Three to six bosons with an exponential well in two dimensions: energy bounds

N bosons move in the two-dimensional continuum at zero total momentum, with H = Σpᵢ²/2m + Σv(rᵢⱼ) and
v(r) = −0.5 exp(−r).
Units are ħ = m = 1. Bound the ground-state energy E for N = 3 to 6, and decide which clusters are stable.

Bounds and ranges are rounded outwards (lower ends down, upper ends up), with pair levels and h's gap to the continuum rounded down, and ⟨h⟩ and its terms up. Percentages come from the printed numbers, and those after ≤ are rounded up.

Pair bounds. E is at least the number of pairs times the lowest level of h = −a∇² + v. Dropping each pair's overall motion gives a = 1/(N − 1); the Hall–Post identity Σ(pᵢ − pⱼ)² = NΣpᵢ² − (Σpᵢ)² drops nothing and gives a = 2/N. From above, exp(−Σrᵢⱼ²/2Ns) gives each pair ⟨h⟩ = a/2s + ⟨v⟩. Percentages are gaps to the best upper bound, relative to its size.

N = 3. With a = 0.5, E ≥ 3 × (−0.02644) = −0.07932 (110%); with a ≈ 0.6667, E ≥ 3 × (−0.01503) = −0.04509 (19%, 0.02 s). At s = 11.1, E ≤ 3 × (0.03004 − 0.03636) = −0.01896; a function of Σrᵢⱼ² reaches −0.03370.

N = 4. With a ≈ 0.3333, E ≥ 6 × (−0.0480) = −0.2880 (112%); with a = 0.5, E ≥ 6 × (−0.0265) = −0.1590 (17%, 0.01 s). At s = 5.41, E ≤ 6 × (0.04622 − 0.06358) = −0.10416; a function of Σrᵢⱼ² reaches −0.12619.

N = 5. With a = 0.25, E ≥ 10 × (−0.0664) = −0.6640 (100%); with a = 0.4, E ≥ 10 × (−0.0376) = −0.3760 (13%, 0.01 s). At s = 3.56, E ≤ 10 × (0.05618 − 0.08501) = −0.28830; a function of Σrᵢⱼ² reaches −0.31584.

N = 6. With a = 0.2, E ≥ 15 × (−0.0819) = −1.2285 (89%); with a ≈ 0.3333, E ≥ 15 × (−0.0480) = −0.7200 (11%, <0.01 s). At s = 2.66, E ≤ 15 × (0.06266 − 0.10235) = −0.59535; a function of Σrᵢⱼ² reaches −0.62745.

Upper bounds from sums of K Gaussians exp(−Σcᵢⱼrᵢⱼ²), symmetrized as needed:
system | K | E ≤ | gap to the best lower bound | time
N = 3 | 1 | −0.01900 | 69% | 0.02 s
N = 3 | 4 | −0.03765 | 20% | 0.1 s
N = 3 | 12 | −0.03782 | 19% | 0.5 s
N = 3 | 32 | −0.03782 | 19% | 2.9 s
N = 4 | 1 | −0.1042 | 40% | 0.02 s
N = 4 | 4 | −0.1356 | 17% | 0.4 s
N = 4 | 10 | −0.1357 | 17% | 2.1 s
N = 4 | 24 | −0.1357 | 17% | 11 s
N = 5 | 1 | −0.2883 | 26% | 0.03 s
N = 5 | 2 | −0.3306 | 14% | 0.5 s
N = 5 | 6 | −0.3315 | 13% | 6.7 s
N = 5 | 14 | −0.3316 | 13% | 32 s
N = 6 | 1 | −0.5954 | 19% | 0.2 s
N = 6 | 2 | −0.6491 | 11% | 7.2 s
N = 6 | 4 | −0.6498 | 11% | 35 s
N = 6 | 7 | −0.6499 | 11% | 93 s
Temple's inequality is not used, as it needs ⟨H²⟩, which for this potential and these states was not available in closed form.

Uncertified moments, in h's lowest level / in the last trial state:
N | ⟨T⟩ | rms r | R: probability of r < R
3 | 0.1005 / 0.09783 | 5.879 / 5.510 | 1.2: 0.104 / 0.092; 3.7: 0.499 / 0.490; 12: 0.954 / 0.969
4 | 0.2738 / 0.2749 | 4.049 / 3.679 | 0.89: 0.100 / 0.087; 2.7: 0.505 / 0.499; 7.9: 0.949 / 0.974
5 | 0.5400 / 0.5507 | 3.190 / 2.887 | 0.74: 0.099 / 0.086; 2.2: 0.506 / 0.500; 6.2: 0.951 / 0.977
6 | 0.8985 / 0.9226 | 2.690 / 2.446 | 0.65: 0.099 / 0.086; 1.9: 0.507 / 0.500; 5.1: 0.948 / 0.976
Dividing ⟨h⟩'s excess by h's even-parity gap bounds the chance that a pair is outside that level: (−0.012606 + 0.01503)/0.01502 ≤ 17% for N = 3, (−0.02261 + 0.0265)/0.0264 ≤ 15% for N = 4, (−0.03316 + 0.0376)/0.0375 ≤ 12% for N = 5 and (−0.04332 + 0.0480)/0.0479 ≤ 9.8% for N = 6.

Results. Two particles have energy in [−0.0049639, −0.0049638]. For N = 3, −0.04509 ≤ E ≤ −0.03782: it is 0.0328 to 0.0402 below its lowest break-up threshold. For N = 4, −0.1590 ≤ E ≤ −0.1357: it is 0.090 to 0.122 below its lowest break-up threshold. For N = 5, −0.3760 ≤ E ≤ −0.3316: it is 0.172 to 0.241 below its lowest break-up threshold. For N = 6, −0.7200 ≤ E ≤ −0.6499: it is 0.27 to 0.39 below its lowest break-up threshold.